Ground state of 22 particles with the inverse-cube repulsion 1/r³ in a 3D harmonic trap

22 identical classical particles move in 3 dimensions, each with the energy U = ρ²/2 at distance ρ from the centre. Each of the 231 pairs adds v = 1/r³, with r the straight-line distance. Enclose the lowest energy E₀ over all configurations.

Bounds are rounded outwards (lower ones down, upper ones up). Gaps come from the printed bounds, and shares of the gap are rounded so that they add up.

The tangent in r² at r = 2.32 gives v ≥ 0.2002 − 0.022318r² (rounded outwards). As Σ_pairs r² ≤ 22 Σρ², each particle is left with U − 0.490996ρ² ≥ 0, and E₀ ≥ 46.2.

The best of 600 numerical descents (point group C2v), with its particles grouped by ρ, and with distances and energies from the unrounded positions:
particles | ρ | nearest r | ΣU | Σv within
2 | 0.616 | 1.231 | 0.379 | 0.536
20 | 1.79 to 2.06 | 1.45 to 1.53 | 37.152 | 18.441
Pairs between rows add 6.044. The total, verified and rounded up, gives E₀ ≤ 62.56.

Let K(x, x′) = Σ_m K_m(ρ, ρ′) P_m(cos γ), with Legendre polynomials of the angle γ at the centre. If each K_m is a positive semidefinite form in a few functions of ρ, then Σ_ij K, with i = j included, is a sum of squares. Subtracting it and sharing the one-body terms among the pairs gives E₀ ≥ 231 min [v − 2K(x, x′) + W(x) + W(x′)] with W = [U − K(x, x)]/21. With functions adapted to the trial configuration above, a semidefinite program picks K at sampled positions, and the minimum is then bounded rigorously on small cells, and far out by the growth of U. Its dual, the relaxed optimum, is a pair distribution that no configuration need have. The table gives its (uncertified) particle count and mean ρ in zones cut midway between the rows above. Gaps are relative to 22a|v′(a)| = 18.8, with a = 1.52 the median nearest distance.
functions for m = 0, 1, … | relaxed optimum | lower bound | gap | seconds
3 1 1 1 | 1.67 at 0.82, 20.33 at 1.62 | 51.5 | 59% | 7.0
4 2 2 1 1 1 | 1.2 at 0.4, 20.8 at 1.8 | 59.12 | 18% | 8.5
5 3 2 2 2 1 1 | 2.19 at 0.61, 19.81 at 1.9 | 61.55 | 5.4% | 7.7
5 4 3 3 2 2 2 1 1 | 2.46 at 0.71, 19.54 at 1.93 | 62.23 | 1.8% | 8.4
6 5 4 4 3 3 2 2 2 1 1 0 1 | 2.25 at 0.67, 19.75 at 1.93 | 62.28 | 1.5% | 9.4

A harmonic costs nothing on a thin shell where its own sum vanishes. On the trial's largest row, the unrounded angles give Σ_ij P_m(cos γ) = 0.0004, 0.0008, 0.11, 0.25, 0.02, 4.04, 12.48, 105.76, 10.88, 3.95, 5.57, 10.35 for m = 1 to 12. Of the best kernel's gap of 0.28 (with shares from unrounded values), 22% is the trial's Σ_ij K, led by m = 6 (12%), m = 4 (4%) and m = 3 (3%). Passing from sampled positions to whole cells loses 12%, and the rest is pairs above the minimum.

The number n of particles with ρ < 1.1875 is 2 in the trial and 2.25 in the best kernel's relaxed optimum. Once n is fixed, pairs with two, one or no particles there can have separate minima. For n = 2 a new kernel gives 1 × 0.244357 + 40 × 0.269806 + 190 × 0.269867 ≥ 62.31. One more kernel is made for n = 0 to 1 together and one for n = 3 to 22 together (29 s in all), and each n takes the best bound from any kernel, the earlier ones included:
n | E, at least
0 | 62.72
1 | 62.45
2 | 62.31
3 | 62.33
4 | 62.41
5 | 62.50
6 to 22 | 62.61
Bounds above 62.56 rule out all but n = 1 to 5 for a ground state. In all, 62.31 ≤ E₀ ≤ 62.56, a gap of 1.3% against the tangent's 87%.